Casimir bounds for Mn₁₀ as a ring of 10 with second-neighbour bonds

Sites 1, 3, 5, 7, 9 are Mn²⁺ (s = 5/2); sites 2, 4, 6, 8, 10 are Mn³⁺ (s = 2). H = Σ J Sᵢ·Sⱼ over 20 bonds (model values, cm⁻¹):
J = 10 on 2–4, 2–10, 4–6, 6–8, 8–10
J = 4 on 1–3, 1–9, 3–5, 5–7, 7–9
J = −4 on 1–2, 1–10, 2–3, 3–4, 4–5, 5–6, 6–7, 7–8, 8–9, 9–10
Bound E₀, the lowest of its 2.4×10⁷ energies, by splitting H into solvable pieces.

Bounds are rounded outwards (lower ones down, upper ones up). Gaps, the slack and its shares come from the printed numbers.

If H is a sum of pieces, E₀ is at least the sum of their lowest eigenvalues. S(A) sums the spins on the sites A, so S(A)² = Σ s(s+1) + 2Σ Sᵢ·Sⱼ. Two such spins of sizes a and b, coupled to c (written a ⊗ b → c), have S(A)·S(B) = [c(c+1) − a(a+1) − b(b+1)]/2. Images are under the 10 symmetries generated by (2 10)(3 9)(4 8)(5 7) and (1 3)(4 10)(5 9)(6 8).

Minimizing each bond, E₀ ≥ −10×4×2×(5/2) − 5×4×(5/2)×(5/2 + 1) − 5×10×2×(2 + 1) = −675. That would need S₁·S(3,9) = −2×8.75 = −17.5, below its minimum −15.

A star is a site with some of its neighbours. A linear program shares the couplings among stars:
  2 S₁·S(3,9) ≥ −2×(5/2)×(5 + 1) = −30; likewise S₃·S(1,5), S₅·S(3,7), S₇·S(5,9) and S₉·S(1,7)
  5 S₂·S(4,10) ≥ −5×2×(4 + 1) = −50; likewise S₄·S(2,6), S₆·S(4,8), S₈·S(6,10) and S₁₀·S(2,8)
  −4 S₁·S₂ ≥ −4×(5/2)×2 = −20; likewise S₁·S₁₀, S₂·S₃, S₃·S₄, S₄·S₅, S₅·S₆, S₆·S₇, S₇·S₈, S₈·S₉ and S₉·S₁₀
Pairs in several pieces get their full J: 2×2 = 4 on 1–3; 2×5 = 10 on 2–4 (and pairs equivalent by symmetry). So E₀ ≥ −5×30 − 5×50 − 10×20 = −600. Triangles such as S(1,2,3)² gain nothing. Bicliques such as S(1,2)·S(3,10) gain nothing.

S(A)², S(B)² and S(A)·S(B) commute, so mixed pieces are solvable too, bonded or not:
  −2.6 S(1,3,5,7,9)·S(2,4,6,8,10) + 1.1 S(1,3,5,7,9)² + 2.9 S(2,4,6,8,10)² is least at 1/2 ⊗ 0 → 1/2: −2.6×0 + 1.1×0.75 + 2.9×0 = 0.825
  −1.2 S(1,6)·S(2,5,7,10) + 0.2 S(1,6)² + 0.9 S(2,5,7,10)² is least at 9/2 ⊗ 3 → 15/2: −1.2×13.5 + 0.2×24.75 + 0.9×12 = −0.45 [5 images]
  0.8 S₂·S(4,5,9,10) + 0.1 S(4,5,9,10)² is least at 2 ⊗ 8 → 6: 0.8×(−18) + 0.1×72 = −7.2 [5 images]
  −1.8 S₂·S(6,7,8) + 0.4 S(6,7,8)² is least at 2 ⊗ 9/2 → 13/2: −1.8×9 + 0.4×24.75 = −6.3 [5 images]
Pairs in several pieces get their full J: 0.8 + 0.2 − 2×1.2 − 2.6 = −4 on 1–2; 2.2 + 1.8 = 4 on 1–3; 1.8 + 0.8 − 2.6 = 0 on 1–4; 2.2 + 0.2 − 2×1.2 = 0 on 1–5; 2×1.8 + 0.4 + 2×0.2 − 1.8 − 2.6 = 0 on 1–6; 5.8 + 1.8 + 3×0.8 = 10 on 2–4; 5.8 + 0.2 − 2×1.2 − 2×1.8 = 0 on 2–6 (and pairs equivalent by symmetry). Subtract the squares' s(s+1) terms, 18.5×8.75 + 29.5×6 = 338.875. So E₀ ≥ 0.825 − 5×0.45 − 5×7.2 − 5×6.3 − 338.875 = −407.8.

Any state's mean energy bounds E₀ from above. A collinear state with 2, 3, 6, 7 down frustrates 1–2, 1–9, 3–4, 5–6, 7–8, 8–10 and gives −4×40 − 4×25 − 6×20 + 4×20 + 25 + 40 = −235. In a coupled state Sᵢ acts as gᵢS(A) (projection theorem), with g = 1 at first. Joining A to B adds the energy K times the product S(A)·S(B), where K = Σ J gᵢgⱼ over the bonds between them:
  Align S(2,8) to 4: g = 1/2.
  Align S(3,7) to 5: g = 1/2.
  S₄ with S₆, 2 ⊗ 2 → 1: product (2 − 6 − 6)/2 = −5, K = 10, energy −50; g scales by 1/2 and 1/2.
  S(4,6) with S₁₀, 1 ⊗ 2 → 3: product (12 − 2 − 6)/2 = 2, K = 0, energy 0; g scales by (2 + 2)/12 = 1/3 and 2/3.
  S(2,8) with S(4,6,10), 4 ⊗ 3 → 1: product (2 − 20 − 12)/2 = −15, K = 2×10×(1/6)×(1/2) + 2×10×(1/2)×(2/3) = 25/3, energy −125; g scales by (20 − 15)/2 = 5/2 and −3/2.
  S₁ with S₉, 5/2 ⊗ 5/2 → 2: product (6 − 8.75 − 8.75)/2 = −5.75, K = 4, energy −23; g scales by 1/2 and 1/2.
  S(1,9) with S₅, 2 ⊗ 5/2 → 9/2: product (24.75 − 6 − 8.75)/2 = 5, K = 0, energy 0; g scales by (6 + 5)/24.75 = 4/9 and 5/9.
  S(2,4,6,8,10) with S(3,7), 1 ⊗ 5 → 6: product (42 − 2 − 30)/2 = 5, K = −2×4×(1/2)×(5/4) − 2×4×(−1/4)×(1/2) = −4, energy −20; g scales by (2 + 5)/42 = 1/6 and 5/6.
  S(1,5,9) with S(2,3,4,6,7,8,10), 9/2 ⊗ 6 → 3/2: product (3.75 − 24.75 − 42)/2 = −31.5, K = −2×4×(5/24)×(2/9) + 2×4×(2/9)×(5/12) − 2×4×(−1/6)×(2/9) + 2×4×(5/12)×(5/9) − 2×4×(−1/24)×(5/9) = 73/27, energy −511/6.
So E₀ ≤ −50 − 125 − 23 − 20 − 511/6 = −1819/6, with S = 3/2.

method | certified E₀ | relative gap to −376.47
20 bonds | ≥ −675.00 | 79%
+ 110 stars | ≥ −600.00 | 59%
+ 10 triangles | ≥ −600.00 | 59%
+ 10 bicliques | ≥ −600.00 | 59%
16 pieces as above | ≥ −407.80 | 8.3%
SDP, ⟨O†O⟩ ≥ 0 for O linear in the spins (7 moments, <0.1 s) | ≥ −473.85 | 26%
SDP, O quadratic (128 moments, <0.1 s) | ≥ −382.84 | 1.7%
collinear | ≤ −235.00 | 38%
coupled | ≤ −303.16 | 19%
matrix-product state (80 multiplets kept, S = 1/2, 2 s) | ≤ −376.47 | 0

Uncertified ⟨Sᵢ·Sⱼ⟩, averaged over images, in the matrix-product state (coupled state in brackets): 1.36 (0.59) on 1–2, −6.05 (−5.23) on 1–3, −4.02 (−3.50) on 2–4. The last split's slack, −376.47 + 407.8 = 31.33, divides among its pieces by how far their means in that state (from unrounded correlations) exceed their minima:
piece | mean | minimum | share with images
−2.6 S(1,3,5,7,9)·S(2,4,6,8,10) + 1.1 S(1,3,5,7,9)² + 2.9 S(2,4,6,8,10)² | 13.3 | 0.825 | 40%
−1.2 S(1,6)·S(2,5,7,10) + 0.2 S(1,6)² + 0.9 S(2,5,7,10)² | 1.4 | −0.45 | 30%
−1.8 S₂·S(6,7,8) + 0.4 S(6,7,8)² | −5.05 | −6.3 | 20%
0.8 S₂·S(4,5,9,10) + 0.1 S(4,5,9,10)² | −6.53 | −7.2 | 11%
Rounding makes the shares total 101%.